Delsarte–Yudin bounds for 114 particles on the sphere S³ with the long-range repulsion −r

N = 114 classical particles lie on the unit sphere in ℝ⁴, and r is the chord between two. The energy E sums −r over all 6441 pairs, and E₀ is its minimum.

Bounds are rounded outwards (lower ones down, upper ones up). Gaps come from the printed bounds, and shares of the gap are rounded so that they add up.

With t = x·y = 1 − r²/2, a pair has f(t) = −(2 − 2t)^(1/2). The zonal polynomials of S³ are P₁ = t, P₂ = (4t² − 1)/3, P₃ = 2t³ − t, P₄ = (16t⁴ − 12t² + 1)/5, P₅ = (16t⁵ − 16t³ + 3t)/3, P₆ = (64t⁶ − 80t⁴ + 24t² − 1)/7, … By the addition theorem, each structure factor S_k = 1 + (1/57) Σ_pairs P_k(t) is a sum of squares. For h = Σ c_k P_k,
E = 6498 c₀ − 57 h(1) + Σ_pairs (f − h) + 57 Σ_(k≥1) c_k S_k,
so E₀ ≥ 6498 c₀ − 57 h(1) if h ≤ f and c₁, c₂, … ≥ 0.

Where should h touch f? The uniform moments are ⟨t^j⟩ = 0, 1/4, 0, 1/8, 0, 5/64, 0, 7/128, 0, … If S₁ to S_m vanished, a particle's 113 partners would have Σ t^j = 114⟨t^j⟩ − 1 = −1, 55/2, −1, 53/4, −1, 253/32, −1, 335/64, −1, … up to j = m. Rule m, the Gauss or Radau quadrature for these sums, puts w partners at each root t of a polynomial. As f's derivatives are nonnegative, its Hermite interpolant there is an h ≤ f. Each has c_k ≥ 0, and proves E₀ ≥ 57 Σ w f. The last column is the rule's own 1 + Σ w P_(m+1)(t), which no real configuration can make negative. The table skips some m, and its entries are calculated from the unrounded t and w.
m | polynomial | t (w) | f(t) | lower bound | S_(m+1)
1 | 113t + 1 | −0.009 (113) | −1.420 | −9150 | −37
2 | (t + 1)(224t − 53) | −1 (22.43), 0.237 (90.57) | −2.000, −1.236 | −8936 | −40
3 | 218t² + 6t − 53 | −0.507 (55.94), 0.480 (57.06) | −1.736, −1.020 | −8854.1 | −21
4 | (t + 1)(318t² − 94t − 53) | −1 (7.94), −0.286 (62.42), 0.582 (42.64) | −2.000, −1.604, −0.9144 | −8834.4 | −22
5 | 100t³ + 6t² − 48t − 1 | −0.713 (27.65), −0.021 (55.84), 0.674 (29.5) | −1.851, −1.429, −0.8074 | −8823.69 | −14
7 | 672t⁴ + 80t³ − 474t² − 30t + 37 | −0.815 (15), −0.332 (39.6), 0.268 (40.67), 0.760 (17.73) | −1.905, −1.632, −1.210, −0.6921 | −8818.03 | −8.9
9 | 944t⁵ + 240t⁴ − 848t³ − 144t² + 141t + 9 | −0.875 (8.59), −0.532 (26.12), −0.061 (35.96), 0.419 (29.32), 0.796 (13.01) | −1.936, −1.751, −1.457, −1.078, −0.6395 | −8816.935 | −4.0
10 | (t + 1)(4224t⁵ − 80t⁴ − 3520t³ + 48t² + 528t − 3) | −1 (1.03), −0.796 (12.66), −0.438 (27.06), 0.006 (33.26), 0.448 (26.66), 0.800 (12.32) | −2.000, −1.895, −1.696, −1.410, −1.051, −0.6319 | −8816.8496 | −0.50
11 | 736t⁶ + 672t⁵ − 640t⁴ − 560t³ + 108t² + 84t − 1 | −0.972 (1.73), −0.777 (12.9), −0.426 (26.78), 0.012 (32.86), 0.449 (26.45), 0.801 (12.29) | −1.986, −1.885, −1.689, −1.406, −1.049, −0.6315 | −8816.8461 | 9.9
At m = 12, the rule has a root outside (−1, 1). Rule 11 has S₁₃ = 3.0, S₁₄ = −6.0, S₁₅ = 0.77, S₁₆ = 0.86, S₁₇ = 0.91.

For an explicit h of degree 5, round the nodes to −0.7, −0.7, 0, 0, 0.7, 0.7 (doubled where h is tangent). Calculated unrounded and shown to 6 decimals, f's divided differences are
order 0: −1.843909, −1.843909, −1.414214, −1.414214, −0.774597, −0.774597
order 1: 0.542326, 0.61385, 0.707107, 0.913738, 1.290994
order 2: 0.102178, 0.133223, 0.295188, 0.538937
order 3: 0.044351, 0.115689, 0.348213
order 4: 0.050956, 0.166089
order 5: 0.082238
h = −1.843909 + 0.542326(t + 0.7) + 0.102178(t + 0.7)² + 0.044351(t + 0.7)²t + 0.050956(t + 0.7)²t² + 0.082238(t + 0.7)²t²(t − 0.7)
= −1.414214 + 0.707107t + 0.16103t² + 0.075393t³ + 0.108522t⁴ + 0.082238t⁵
= −1.360391 + 0.770502 P₁ + 0.181816 P₂ + 0.078815 P₃ + 0.033913 P₄ + 0.01542 P₅.
Here f − h = (t + 0.7)²t²(t − 0.7)² f⁽⁶⁾(ξ)/720 ≥ 0, h(1) = −0.2799 and E₀ ≥ −8823.9.

Rule 11 violates S₁₄ ≥ 0. Linear programs go further, with h ≤ f proved in interval arithmetic.
degree | k > 11 held at S_k ≈ 0 | nearest shells t (w) with w ≥ 0.01, uncertified | lower bound | next S_k ≤ −0.002 (k ≤ 32) | seconds
14 | 14 | 0.045 (28.86), 0.456 (25.6), 0.801 (12.18) | −8816.8377 | S₁₅ = −3.1 | 0.04
15 | 13, 14, 15 | 0.1 (20.87), 0.462 (24.63), 0.802 (12.09) | −8816.8323 | S₁₆ = −3.3 | 0.04
16 | 13, 14, 15, 16 | 0.197 (13.59), 0.474 (22.52), 0.803 (11.96) | −8816.8241 | S₁₇ = −2.6 | 0.05
17 | 13, 14, 15, 16, 17 | 0.271 (12.42), 0.487 (19.96), 0.803 (11.85) | −8816.8188 | S₁₈ = −1.2 | 0.05
32 | 13, 14, 15, 16, 17, 18, 21, 22, 25, 26, 27, 28 | 0.301 (12.52), 0.493 (18.54), 0.803 (11.81) | −8816.8171 | – | 0.1

The best of 989 numerical descents has, numerically, 17 kinds of site, with t from −1 to 0.837. Its verified energy gives −8816.8171 ≤ E₀ ≤ −8816.7726. Random positions average −8747.66, so the correlation energy (the amount that the upper bound saves) is 69.11. Relative to the correlation energy, the gap is 482% at degree 1, 173% at 2, 54% at 3, 26% at 4, 10% at 5, 1.8% at 7, 0.23% at 9, 0.11% at 10, 0.11% at 11, 0.094% at 14, 0.086% at 15, 0.075% at 16, 0.067% at 17 and 0.064% at 32.

Of the remaining gap of 0.0445, Σ (f − h) supplies 37.5% (all shares are uncertified, and from unrounded values). Here the trial's pairs are assigned to the relaxed optimum's nearest shell in t, for the first 7 of 12:
r | partners, relaxed | partners, trial | share of gap
0.627 | 11.8 | 11.74 | 31.1%
1.007 | 18.5 | 18.68 | 5.9%
1.182 | 12.5 | 12.91 | 0.4%
1.419 | 25.7 | 22.51 | 0.1%
1.503 | 2.87 | 5.88 | under 0.1%
1.622 | 11.2 | 11.33 | under 0.1%
1.736 | 16.9 | 14.93 | under 0.1%
The S_k supply 62.5%, with 18.6% from those that the next table leaves out. Forbidding P_k at degree 32 adds the last column to the relative gap. A 0 means zero within the solvers' tolerance.
k | c_k | relaxed S_k | trial S_k | share of gap | loss
1 | 0.774 | 0 | 1.6×10⁻⁹ | under 0.1% | 3800%
2 | 0.190 | 0 | 7.1×10⁻⁶ | 0.2% | 390%
6 | 0.0161 | 0 | 0.0032 | 6.6% | 8.4%
9 | 0.00167 | 0 | 0.060 | 12.7% | 0.54%
10 | 0.000422 | 0 | 0.29 | 15.5% | 0.059%
11 | 0 | 1.8 | 1.8 | 0% | 0
12 | 0 | 7.4 | 6.4 | 0% | 0
13 | 0.000130 | 0 | 0.36 | 6.0% | 0.0080%
14 | 0.000223 | 0 | 0.10 | 2.9% | 0.029%

No slack term can exceed the gap, so a ground state has every r ≥ 0.22 (by interval bounds on the last f − h; the trial's least is 0.571) and S₁ ≤ 0.0445/(57c₁) ≤ 0.0011, or |Σx| ≤ 0.36.